A particle in a convex hexagon

The vertices are A(0, 0), B(7, 2), C(7, 5), D(6, 7), E(4, 6) and F(0, 3). Bound the lowest eigenvalue λ of the continuum −∇² with hard walls.

Bounds are rounded outwards (lower ones down, upper ones up), and mean energies are rounded up. Gaps and errors come from the printed bounds.

Each side has a linear function d that vanishes on it, and a point's distance from it is d/|∇d|.

side | function | length | value at (4, 7/2) | length/distance
AB | d₁ = 7y − 2x | √53 | 33/2 | 106/33
BC | d₂ = 7 − x | 3 | 3 | 1
CD | d₃ = 19 − 2x − y | √5 | 15/2 | 2/3
DE | d₄ = x + 8 − 2y | √5 | 5 | 1
EF | d₅ = 3x + 12 − 4y | 5 | 10 | 5/2
FA | d₆ = x | 3 | 4 | 3/4

The area is S = 30, the perimeter P = 22.7522, and the last column adds up to Q = 9.1288. As 4d₁ + 13d₂ + 7d₅ = 175, the inradius is R ≤ 175/(4√53 + 13 + 35) ≤ 2.270. With j = 2.4048255… the first zero of J₀, the classical inequalities for convex regions give:

name | inequality | bound
Hersch | λ ≥ (π/2R)² | 0.4788
Makai | λ ≥ (πP/4S)² | 0.3548
Faber–Krahn | λ ≥ πj²/S | 0.6056
Pólya–Szegő | λ ≤ j²Q/2S | 0.8799
Pólya | λ ≤ (πP/2S)² | 1.420

Next, |∇ψ|² = (1/3)(∂yψ)² + (1/7)(∂xψ − 2∂yψ)² + (2/21)(3∂xψ + ∂yψ)². The longest chords in these directions are (37/7)×(0, 1) (between D and (6, 12/7)), (11/5)×(1, −2) (between B and (24/5, 32/5)) and (7/3)×(3, 1) (between C and (0, 8/3)). On a chord t×v, the squared derivative along v costs at least π²/t², so λ ≥ π²(49/4107 + 25/847 + 6/343) ≥ 0.5817.

Barta's bound is the infimum of −∇²φ/φ for a positive φ. With φ = d₁^0.9 d₂^0.4 d₃^0.6 d₄^0.5 d₅^0.5 d₆^0.7 that ratio is

4.77/d₁² + 0.24/d₂² + 1.2/d₃² + 1.25/d₄² + 6.25/d₅² + 0.21/d₆² − 1.44/(d₁d₂) + 3.24/(d₁d₃) + 14.4/(d₁d₄) + 30.6/(d₁d₅) + 2.52/(d₁d₆) − 0.96/(d₂d₃) + 0.4/(d₂d₄) + 1.2/(d₂d₅) + 0.56/(d₂d₆) + 1.2/(d₃d₅) + 1.68/(d₃d₆) − 5.5/(d₄d₅) − 0.7/(d₄d₆) − 2.1/(d₅d₆).

Exact Bernstein coefficients on 22 triangles show it to be at least 0.527. At (4.2, 3.7), where d = (17.5, 2.8, 6.9, 4.8, 9.8, 4.2), it is 0.5287. This bound is below Faber–Krahn's.

Crouzeix–Raviart elements prove λ₂ ≥ 1.36, so Temple's bound is mean − variance/(1.36 − mean). The trial states are d₁d₂d₃d₄d₅d₆ times a polynomial. The mean energy and variance below belong to the polynomial that is best for Temple, and Rayleigh's upper bound has its own.

degree | terms | mean | variance | Temple | Rayleigh | gap/Rayleigh | time
0 | 1 | 1.066 | 1.06 | no bound | 1.066 | – | 4 ms
1 | 3 | 0.8468 | 0.31659 | 0.2299 | 0.8294 | 72% | 5 ms
2 | 6 | 0.8439 | 0.3098 | 0.2436 | 0.7989 | 70% | 7 ms
4 | 15 | 0.8640 | 0.21894 | 0.4225 | 0.7795 | 46% | 10 ms
6 | 28 | 0.9007 | 0.15154 | 0.5707 | 0.7733 | 26% | 20 ms
8 | 45 | 0.9269 | 0.1216 | 0.6461 | 0.7711 | 16% | 30 ms

Lehmann–Goerisch with 716 quintic finite-element functions gives 0.7691656 ≤ λ ≤ 0.7691660. Measured from the latter, Temple's error at degree 8 is about 64 times Rayleigh's. At E, with 169.7°, ψ grows as r^1.06, but these polynomials as r².